Anisotropic two-mode Rabi model with a Stark term: lowest level of a sector

A doublet (σz = ±1, σ₊ = σ₋† = |↑⟩⟨↓|) couples to untruncated oscillators a and b. In units of a's quantum,
H = a†a + b†b + σz − 0.25σz a†a + 0.6(abσ₊ + a†b†σ₋) + 0.2(a†b†σ₊ + abσ₋).
Enclose the lowest energy E among the states that H connects to |1,0,↓⟩ (one quantum in a, none in b).

Bounds are rounded outwards (lower ones down, upper ones up). Gaps, misses and percentage errors come from the printed numbers.

abσ₊ annihilates |1,0,↓⟩, and a†b†σ₊ and a†b†σ₋ alternately generate |1,0,↓⟩, |2,1,↑⟩, |3,2,↓⟩, |4,3,↑⟩, |5,4,↓⟩, …. In this chain d(n) = ⟨n|H|n⟩ and β(n) = ⟨n−1|H|n⟩², counting sites from 0.
|2j+1,2j,↓⟩: d(2j) = (2j+1) + 2j − 1 + 0.25(2j+1) = 4.5j + 0.25, β(2j) = 0.36(2j+1)(2j).
|2j+2,2j+1,↑⟩: d(2j+1) = (2j+2) + (2j+1) + 1 − 0.25(2j+2) = 3.5j + 3.5, β(2j+1) = 0.04(2j+2)(2j+1).
Thus d = 0.25, 3.5, 4.75, 7, 9.25, 10.5, 13.75, 14, … and β = 0, 0.08, 2.16, 0.48, 7.2, 1.2, 15.12, 2.24, ….

For any weight q > 0, a link can lower the energy by at most qψ(n)² + (β/q)ψ(n−1)², by a completed square. So H ≥ diag R, with R(n) = d(n) − q(n) − β(n+1)/q(n+1) and q(0) = 0. The weights q(2j) = 1.25(2j+1) and q(2j+1) = 1.25(2j+2) give, for n ≥ 1,
R(2j) = 4.5j + 0.25 − 1.25(2j+1) − 0.032(2j+1) = 1.936j − 1.032,
R(2j+1) = 3.5j + 3.5 − 1.25(2j+2) − 0.288(2j+2) = 0.424j + 0.424.
So R = 0.218, 0.424, 0.904, 0.848, 2.84, … and E ≥ R(0) = 0.218.

Now keep sites 0 to 3 exact. Beyond site 3, R(n) ≥ R(5) = 1.272 ≥ x = 0.2212, so there the pivots of H − x, eliminated inwards by p(n) = d(n) − x − β(n+1)/p(n+1), are at least q(n). From q(4) = 6.25, rounding down:
p(3): 6.7788 − 7.2/6.25 → 5.6268
p(2): 4.5288 − 0.48/5.6268 → 4.4434
p(1): 3.2788 − 2.16/4.4434 → 2.7926
p(0): 0.0288 − 0.08/2.7926 → 0.0001
All are positive, so E ≥ 0.2212. The state ψ = (100, −10, 3) has Σψ² = 10109 and Σdψ² = 2500 + 350 + 42.75 = 2892.75, and the links subtract 2(1000√0.08 + 30√2.16) ≥ 653.8, so ⟨H⟩ ≤ (2892.75 − 653.8)/10109 ≤ 0.2215.

The coupling lowers the level by S = d(0) − E ≈ 0.0286. Each row is a separate certificate, whose pivots keep more digits than the worked ones.
last site kept | lower (pivots) | upper (chain cut there) | gap/S | time
1 | 0.2204 | 0.2256 | 0.18 | 3 ms
2 | 0.22134 | 0.22145 | 0.0038 | 3 ms
3 | 0.221352 | 0.221369 | 5.9e-4 | 2 ms
4 | 0.22135750 | 0.22135772 | 7.7e-6 | 4 ms
5 | 0.221357529 | 0.221357562 | 1.2e-6 | 4 ms

The bound 0.218 misses by 12% of S, of which 85% is ⟨R⟩ − R(0) and 15% the dropped squares. Uncertified, ⟨a†a⟩ ≈ 1.01, ⟨b†b⟩ ≈ 0.0124 and ⟨σz⟩ ≈ −0.980.

Second-order perturbation theory about site 0 gives 0.25 − 0.08/3.25 ≈ 0.22538, which is too high by 14% of S. Fourth order adds (0.08/3.25²)(0.08/3.25 − 2.16/4.5) ≈ −0.00345, and the sum, 0.22193, is too high by 2.0% of S. Without the odd links (rotating-wave approximation) the lowest level is the unpaired |1,0,↓⟩, at 0.25, which is too high by 100% of S.

With the couplings scaled by λ, new round weights, and the miss and S taken from each row's upper bound:
λ | bound from the least R | E | its miss/S
0.25 | 0.248000 | [0.248447, 0.248448] | 29%
0.5 | 0.24200 | [0.24362, 0.24363] | 26%
1.5 | 0.16000 | [0.16882, 0.16883] | 11%
2 | −0.0700 | [0.0233, 0.0234] | 41%